Building Bazley's bound for ¹Σ⁺ and ³Σ⁺ in LiHe₂⁵⁺ (line with spacings R and 2R, R = 1 bohr)

Two electrons move in the continuum around fixed nuclei: He(1), Li and He(2) lie on a line in that order, with spacings R and 2R, where R = 1. In atomic units Ĥ = h₁ + h₂ + 1/r₁₂, with h = −∇²/2 − 2/r_He(1) − 3/r_Li − 2/r_He(2). Energies omit the nuclear repulsion, 6/1 + 6/2 + 4/3 ≈ 10.333. The point group is C∞v, of whose rotations about the z axis only multiples of 45° are used to sort the states. In each of the sectors ¹Σ⁺ (totally symmetric) and ³Σ⁺, the levels are E₀ ≤ E₁ ≤ …, with each multiplet counted once. Which configurations carry the lower bound on E₀?

Bounds are rounded outwards (lower ones down, upper ones up). Gaps and percentages come from the printed numbers.

The states of h below −1.28 are counted by the eigenvalues above 1 of its Birman–Schwinger kernel. Expanding that in 1950 Sturmians, with a bound on the rest, shows that eigenvalue number 26 is at most 0.982, so there are only 25: 9×σ + 5×π + 2×δ + φ. Gaussian orbitals |i⟩ approximate those, and δ + 5×σ + 3×π more, marked °, allow for correlation. Bounds on their residuals prove h ≥ Σ eᵢ|i⟩⟨i| − 1.28(1 − P), where P projects on all 38. These are the main ones used below, with their radius about the centre of charge, their mean inverse distance from each kind of centre (which shows where they sit) and their e:

orbital | √⟨r²⟩ | ⟨1/r_He(1)⟩ | ⟨1/r_Li⟩ | ⟨1/r_He(2)⟩ | e
1σ | 0.713 | 1.18 | 2.90 | 0.48 | −7.603
2σ | 1.35 | 2.03 | 1.23 | 0.44 | −4.882
3σ | 1.73 | 0.48 | 0.66 | 1.85 | −4.208
4σ | 1.7 | 0.58 | 0.90 | 0.76 | −2.937
5σ | 2.0 | 0.70 | 0.70 | 0.58 | −2.277
6σ | 2.6 | 0.74 | 0.57 | 0.36 | −2.096
8σ | 3.4 | 0.34 | 0.42 | 0.42 | −1.543
10σ° | 2.1 | 1.31 | 1.40 | 0.71 | −1.051
12σ° | 2.0 | 0.61 | 1.53 | 1.02 | −0.503
13σ° | 2.3 | 0.77 | 1.51 | 0.77 | −0.371

Without repulsion a configuration has its bare energy, the sum of its e. A state with an electron outside P is only known to lie above −7.603 − 1.28 = −8.883, a ceiling on every bound from these orbitals. Bazley's projection restores part of the repulsion: by Cauchy–Schwarz, 1/r₁₂ is at least the operator that is (Q r₁₂ Q)⁻¹ on a set Q of configurations and 0 elsewhere, so that replacement lowers every level. A bound is set either by an eigenvalue of the matrix inside Q or by something left outside. Q starts from the lowest configuration. Each later step adds the lowest one outside if that holds the bound down, and otherwise the one that gains most at that step. The first few give a certificate: with their bare energies D on a diagonal and a rounded matrix M ≥ Q r₁₂ Q, completing squares in D + M⁻¹ − x leaves as many negative ones as there are eigenvalues below x. That is done with the exact M⁻¹ and shown rounded, without terms under 0.0005, and rounding M and x can leave it a little below the table's row for the same configurations. The conclusions use each table's last row, and not these short certificates.

¹Σ⁺ has 14·15/2 (σ⊗σ) + 8·9/2 (π⊗π) + 3·4/2 (δ⊗δ) + 1·2/2 (φ⊗φ) = 148 configurations. From above, 256 correlated Gaussians give −13.5267, which leaves 1.6793 to recover from bare (1σ)².

added to Q | its bare energy | bound set by | E₀ ≥ | recovered
(1σ)² | −7.603 − 7.603 = −15.206 | Q's matrix | −13.869 | 79.6%
1σ 4σ | −7.603 − 2.937 = −10.540 | Q's matrix | −13.839 | 81.4%
1σ 3σ | −7.603 − 4.208 = −11.811 | Q's matrix | −13.820 | 82.5%
1σ 2σ | −7.603 − 4.882 = −12.485 | Q's matrix | −13.804 | 83.5%
1σ 13σ° | −7.603 − 0.371 = −7.974 | Q's matrix | −13.792 | 84.2%
1σ 8σ | −7.603 − 1.543 = −9.146 | Q's matrix | −13.780 | 84.9%
1σ 12σ° | −7.603 − 0.503 = −8.106 | Q's matrix | −13.762 | 86.0%
all 148 |  | Q's matrix | −13.650 | 92.7%

For the first three, with x = −13.823:

rows of M | rows of M⁻¹, to four decimals | diagonal of D + M⁻¹ − x
0.749  −0.184  −0.131 | 1.3956  0.1663  0.1121 | 0.0126
−0.184  1.725  −0.268 | 0.1663  0.6117  0.0915 | 3.8947
−0.131  −0.268  2.029 | 0.1121  0.0915  0.5122 | 2.5242

The quadratic form is about 3.895(v₂ + 0.043v₁ + 0.024v₃)² + 2.522(v₃ + 0.043v₁)² + 0.0008v₁². Outside Q nothing is below 1σ 2σ at −12.485, so E₀ ≥ −13.823, against the table's −13.820.

³Σ⁺ has 14·13/2 (σ⊗σ) + 8·7/2 (π⊗π) + 3·2/2 (δ⊗δ) = 122 configurations. From above, 256 correlated Gaussians give −11.6130, which leaves 0.8720 to recover from bare 1σ 2σ.

added to Q | its bare energy | bound set by | E₀ ≥ | recovered
1σ 2σ | −7.603 − 4.882 = −12.485 | 1σ 3σ | −11.811 | 77.3%
1σ 3σ | −7.603 − 4.208 = −11.811 | Q's matrix | −11.708 | 89.1%
1σ 6σ | −7.603 − 2.096 = −9.699 | Q's matrix | −11.700 | 90.0%
1σ 10σ° | −7.603 − 1.051 = −8.654 | Q's matrix | −11.691 | 91.1%
2σ 3σ | −4.882 − 4.208 = −9.090 | Q's matrix | −11.685 | 91.7%
2σ 4σ | −4.882 − 2.937 = −7.819 | Q's matrix | −11.678 | 92.5%
2σ 5σ | −4.882 − 2.277 = −7.159 | Q's matrix | −11.675 | 92.9%
all 122 |  | Q's matrix | −11.635 | 97.5%

For the first three, with x = −11.701:

rows of M | rows of M⁻¹, to four decimals | diagonal of D + M⁻¹ − x
1.284  −0.155  −0.198 | 0.7975  0.0647  0.0705 | 0.0135
−0.155  2.045  −0.122 | 0.0647  0.4958  0.0312 | 0.3858
−0.198  −0.122  2.351 | 0.0705  0.0312  0.4329 | 2.4349

The quadratic form is about 2.435(v₃ + 0.029v₁ + 0.013v₂)² + 0.385(v₂ + 0.165v₁)² + 0.0009v₁². Outside Q nothing is below 1σ 4σ at −10.540, so E₀ ≥ −11.701, against the table's −11.700.

Taking out of the full Q every configuration with an orbital of one symmetry lowers the bounds by:

orbitals | ¹Σ⁺ | ³Σ⁺
σ | 1.556 (to bare (1σ)²) | 0.850 (to bare 1σ 2σ)
π | 0.038 | 0.007
δ | 0.001 | under 0.001
φ | under 0.001 | unused

The full bounds took 25 s. In the vector that attains each (uncertified), the slack comes from the projected repulsion and from replacing h by e. Those two parts reach from the unrounded bound up to that vector's own true energy, and so need not add up to the gap to the Gaussians' upper bound. That gap is also given relative to the ionization energy (the ion's ground energy, from a separate trial function, less this level's upper bound: −7.596 + 13.526 = 5.930 for ¹Σ⁺, −7.596 + 11.613 = 4.017 for ³Σ⁺).

sector | leading weights | true − projected repulsion | ⟨h₁ + h₂⟩ − bare | gap
¹Σ⁺ | (1σ)² 0.979, 1σ 2σ 0.0076, 1σ 4σ 0.0042 | 1.5902 − 1.4701 = 0.1201 | 0.0176 | 0.1233 (2.1%)
³Σ⁺ | 1σ 2σ 0.958, 1σ 3σ 0.036, 1σ 6σ 0.0014 | 0.8167 − 0.8064 = 0.0103 | 0.0134 | 0.0220 (0.55%)